Random isotopes in a harmonic dice lattice: the zero-point energy

Atoms of mass 1 on the infinite dice lattice (a triangular array of A sites, with a B site in every triangle joined to its corners) have one displacement x each. An A site (1/3 of all) has 6 neighbours, and a B site has 3 neighbours. A bond costs ½K(x_i − x_j)², with K = 1. Independently, with probability 3/4, each B atom has its mass multiplied by 1/4.
Bound the quantum ground-state energy per atom, e, with ħ = 1.

Bounds and ranges, including those in percent, are rounded outwards (lower ends down, upper ends up). Gaps and other percentages come from the printed bounds.

Let ξ = 1 or 4 be the factor on a B atom's inverse mass, so that ξ_k = ⟨ξᵏ⟩ = 13/4, 49/4, 193/4, 769/4. With D the force-constant matrix in mass-weighted coordinates, e = ½ tr √D per atom. This is 0.948023 to 0.948050 if every ξ = 1, and 1.509809 to 1.509847 if every ξ = 4. It is jointly concave in the ξ's and, as a trace norm, jointly convex in their square roots. By Jensen's inequality, the uniform crystal with ξ = 13/4 gives e ≤ 1.39824, and that with ξ = 49/16 = ⟨√ξ⟩² gives e ≥ 1.36837. With Φ the force constants, D has the spectrum of D′ = √Φ M⁻¹ √Φ, which is linear in the ξ's. Raising one ξ lowers D′^(−1/2), and with it the slope of e in any other, so e is also concave in the probability. Two pure domains thus give e ≥ 1/4 × 0.948023 + 3/4 × 1.509809 ≥ 1.36936.

At most μ₀ = 1 mode per atom can have ω > 0. The moments μ_k = tr Dᵏ per atom are sums over closed walks on the atoms. Staying has the weight 6/m on A and 3/m on B, and stepping along a bond −K/m. Using one B atom j times brings a factor ξ_j:
μ₁ = 2 + 2ξ₁ = 17/2
μ₂ = 12 + 4ξ₁ + 6ξ₂ = 197/2
μ₃ = 72 + 36ξ₁ + 18ξ₂ + 18ξ₃ = 1278
μ₄ = 432 + 288ξ₁ + 156ξ₂ + 28ξ₁² + 72ξ₃ + 54ξ₄ = 69721/4

Now 2e sums ω over the modes, and μ_k sums ω²ᵏ. By Hölder's inequality, e ≤ ½√(μ₀μ₁) ≤ 1.4578 and e ≥ ½√(μ₁³/μ₂) ≥ 1.2484. Polynomials that are nonnegative for ω ≥ 0 and have no odd power beyond ω, summed over the modes, do better:
(ω − 2)²(ω − 3.5)²(ω² + 11ω + 37.25) = ω⁶ − 39.5ω⁴ + 850.3125ω² − 2329.25ω + 1825.25 ≥ 0, so 4658.5e ≤ 1825.25μ₀ + 850.3125μ₁ − 39.5μ₂ + μ₃, or e ≤ 1.3825.
ω(ω − 3)²(ω − 4)²(61ω³ + 854ω² + 4309ω + 8232) = 61ω⁸ − 3194ω⁶ + 64621ω⁴ − 762480ω² + 1185408ω ≥ 0, so 2370816e ≥ 762480μ₁ − 64621μ₂ + 3194μ₃ − 61μ₄, or e ≥ 1.3221.

Such polynomials with n double roots need the moments up to μ_2n, and the best roots are Gauss nodes. The moments are exact, from an expansion in the fluctuations of ξ with the listed number of terms.
n | μ_2n/μ_(2n−1) | terms | e ≥ | e ≤ | gap/upper bound | seconds from n − 1 to n
2 | 13.6 | 59 | 1.339 | 1.381 | 3.0% | 0.002
3 | 14.3 | 239 | 1.3575 | 1.3744 | 1.2% | 0.002
4 | 14.8 | 904 | 1.3642 | 1.3714 | 0.53% | 0.003
5 | 15.2 | 3204 | 1.3663 | 1.3707 | 0.32% | 0.006
6 | 15.6 | 10964 | 1.36771 | 1.37013 | 0.18% | 0.02
8 | 16.1 | 123400 | 1.36872 | 1.36982 | 0.080% | 0.3
10 | 16.4 | 1325549 | 1.36910 | 1.36969 | 0.043% | 4
The moments haven't caught up with the lower bound from uniform crystals, and 1.36936 ≤ e ≤ 1.36969.

The random mixture lies at most 0.024% above two pure domains. At other probabilities, with n = 9 or the domains for the lower bound:
probability | μ₁ | μ₂ | e ≥ | e ≤ | excess over domains
0.1 | 4.6 | 32.2 | 1.00420 (domains) | 1.00452 | at most 0.032%
0.25 | 5.5 | 47.5 | 1.08846 (domains) | 1.08888 | at most 0.038%
0.5 | 7 | 73 | 1.22891 (domains) | 1.22936 | at most 0.037%
0.9 | 9.4 | 113.8 | 1.453630 (domains) | 1.453912 | at most 0.020%